Handy–Bessis bounds for the potential 3/r⁴ + 5/r³ − 0.5/r + 0.1r³ + 2r⁴ (three dimensions, ℓ = 3)

A particle in three dimensions has H = p² + V(r), with V = 3/r⁴ + 5/r³ − 0.5/r + 0.1r³ + 2r⁴ and ħ = 2m = 1. Its angular momentum is ℓ = 3. Bound the lowest level of this sector, E₀.

Bounds, including derived ones, are rounded outwards (lower ones down, upper ones up). Widths come from the printed numbers.

The reduced radial function u obeys −u″ + Uu = Eu, with U = 3r⁻⁴ + 5r⁻³ + 12r⁻² − 0.5r⁻¹ + 0.1r³ + 2r⁴, and vanishes at the origin faster than any power. The lowest state has no node, so μₜ = ∫rᵗu dr are the moments of a positive measure. For a test function h, (H − E)h = R with
  R = −h″ + (2r⁴ + 0.1r³ − 0.5r⁻¹ + 12r⁻² + 5r⁻³ + 3r⁻⁴ − E)h.
At E = E₀, ∫Ru dr = 0. Taking h = rᵗ for any integer t gives
  2μₜ₊₄ + 0.1μₜ₊₃ − Eμₜ − 0.5μₜ₋₁ − (t + 3)(t − 4)μₜ₋₂ + 5μₜ₋₃ + 3μₜ₋₄ = 0
With μ₀ = 1, in terms of E, μ₁, μ₋₁, μ₂, μ₋₂, μ₃, μ₋₃ and μ₄,
  μ₋₄ = (10E + 5μ₋₁ − 120μ₋₂ − μ₃ − 50μ₋₃ − 20μ₄)/30
  μ₋₅ = (−50E − 25μ₋₁ + 30Eμ₋₁ − 3μ₂ + 615μ₋₂ − 55μ₃ − 50μ₋₃ + 100μ₄)/90
  μ₅ = 0.25 + 0.5Eμ₁ − 6μ₋₁ − 2.5μ₋₂ − 1.5μ₋₃ − 0.05μ₄
  μ₋₆ = (70E − 9μ₁ + 35μ₋₁ − 150Eμ₋₁ − 165μ₂ − 915μ₋₂ + 90Eμ₋₂ + 293μ₃ + 1195μ₋₃ − 140μ₄)/270

Their Hankel matrix must be positive, also when weighted by r. Where that fails, some h has R > 0, which the integral above forbids at E₀. At E = 19,
  h = 6r² − 39r + 89.8 − 89r⁻¹ + 43r⁻² − 10r⁻³ + r⁻⁴
  h″ = 12 − 178r⁻³ + 258r⁻⁴ − 120r⁻⁵ + 20r⁻⁶
  R = 12r⁶ − 77.4r⁵ + 175.7r⁴ − 169.02r³ − 36.9r² + 722.3r − 1625.7 + 1208.2r⁻¹ + 128.1r⁻² − 389.5r⁻³ + 68.4r⁻⁴ − 52.5r⁻⁵ + 71r⁻⁶ − 25r⁻⁷ + 3r⁻⁸
R is positive for r > 0, with minimum 0.14 at r ≈ 1.38. As h > 0 too, the local energy E + R/h exceeds E, and E₀ > 19 (Barta).
At E = 35,
  h = 4r³ − 42r² + 174r − 357.6 + 390.7r⁻¹ − 237r⁻² + 80r⁻³ − 14r⁻⁴ + r⁻⁵
  h″ = 24r − 84 + 781.4r⁻³ − 1422r⁻⁴ + 960r⁻⁵ − 280r⁻⁶ + 30r⁻⁷
  R = 8r⁷ − 83.6r⁶ + 343.8r⁵ − 697.8r⁴ + 605.64r³ + 1033.07r² − 5908.7r + 12009 − 11605.1r⁻¹ + 4552.55r⁻² − 40.5r⁻³ − 91.3r⁻⁴ − 40.9r⁻⁵ − 199.5r⁻⁶ + 152r⁻⁷ − 37r⁻⁸ + 3r⁻⁹
R is positive for r > 0, with minimum 0.11 at r ≈ 0.909. Here h changes sign at r ≈ 0.789 and 2.16. Kept only where h < 0, so that hR < 0, the test function is a trial state of energy below E, so E₀ < 35.
The table has the best bounds found as more moments are used, each with an exactly checked h. Diagonalization guides the search for E. The interval's width is relative to the first excitation energy in this sector, E₁ − E₀ ≈ 15.2.

moments | matrix size | E₀ | width | seconds
r⁻⁵ to r³ | 5 | ≥ 14.7 | — | 0.02
r⁻⁶ to r⁴ | 6 | ≥ 16.7 | — | 0.02
r⁻⁷ to r⁵ | 7 | ≥ 16.9 | — | 0.03
r⁻⁸ to r⁶ | 8 | [20.3, 147.6] | 8.4 | 0.06
r⁻⁹ to r⁷ | 9 | [21.6, 31.5] | 0.65 | 0.05
r⁻¹¹ to r⁹ | 11 | [22.6, 24.2] | 0.11 | 0.08
r⁻¹³ to r¹¹ | 13 | [23.09, 23.36] | 0.018 | 0.1
r⁻¹⁵ to r¹³ | 15 | [23.250, 23.308] | 0.0038 | 0.2
r⁻¹⁷ to r¹⁵ | 17 | [23.253, 23.2638] | 7.1×10⁻⁴ | 0.3
r⁻²¹ to r¹⁹ | 21 | [23.26145, 23.26174] | 1.9×10⁻⁵ | 0.5

With moments from r⁻¹¹ to r⁹: without the matrix weighted by r, only E₀ ≥ 15.0 is found.

E₀ is concave in the coefficient of r³ in V, with slope ⟨r³⟩. The same method gives E₀ ≥ 23.17705 at 0.07 and E₀ ≥ 23.34557 at 0.13. The chords to E₀ ≤ 23.26174 at 0.1 put ⟨r³⟩ in [2.794, 2.823], and diagonalization gives 2.808.

Let E* be the lowest level for ℓ = 4. With test functions h,
  R = −h″ + (2r⁴ + 0.1r³ − 0.5r⁻¹ + 20r⁻² + 5r⁻³ + 3r⁻⁴ − E)h
  2μₜ₊₄ + 0.1μₜ₊₃ − Eμₜ − 0.5μₜ₋₁ − (t + 4)(t − 5)μₜ₋₂ + 5μₜ₋₃ + 3μₜ₋₄ = 0
  μ₋₄ = (10E + 5μ₋₁ − 200μ₋₂ − μ₃ − 50μ₋₃ − 20μ₄)/30
  μ₋₅ = (−50E − 25μ₋₁ + 30Eμ₋₁ − 3μ₂ + 1015μ₋₂ − 55μ₃ − 290μ₋₃ + 100μ₄)/90
  μ₅ = 0.25 + 0.5Eμ₁ − 10μ₋₁ − 2.5μ₋₂ − 1.5μ₋₃ − 0.05μ₄
At E = 24,
  h = 4r² − 27r + 65.82 − 72.1r⁻¹ + 39r⁻² − 10r⁻³ + r⁻⁴
  h″ = 8 − 144.2r⁻³ + 234r⁻⁴ − 120r⁻⁵ + 20r⁻⁶
  R = 8r⁶ − 53.6r⁵ + 128.94r⁴ − 137.618r³ − 25.21r² + 629.9r − 1493.18 + 1177.59r⁻¹ + 293.45r⁻² − 829.2r⁻³ + 363.96r⁻⁴ − 101.8r⁻⁵ + 67r⁻⁶ − 25r⁻⁷ + 3r⁻⁸
R is positive for r > 0, with minimum 0.068 at r ≈ 1.45. Also h > 0, so E* > 24.
Moments from r⁻²¹ to r¹⁹ put E* in [27.85603, 27.85644], and E* − E₀ in [4.59429, 4.59499].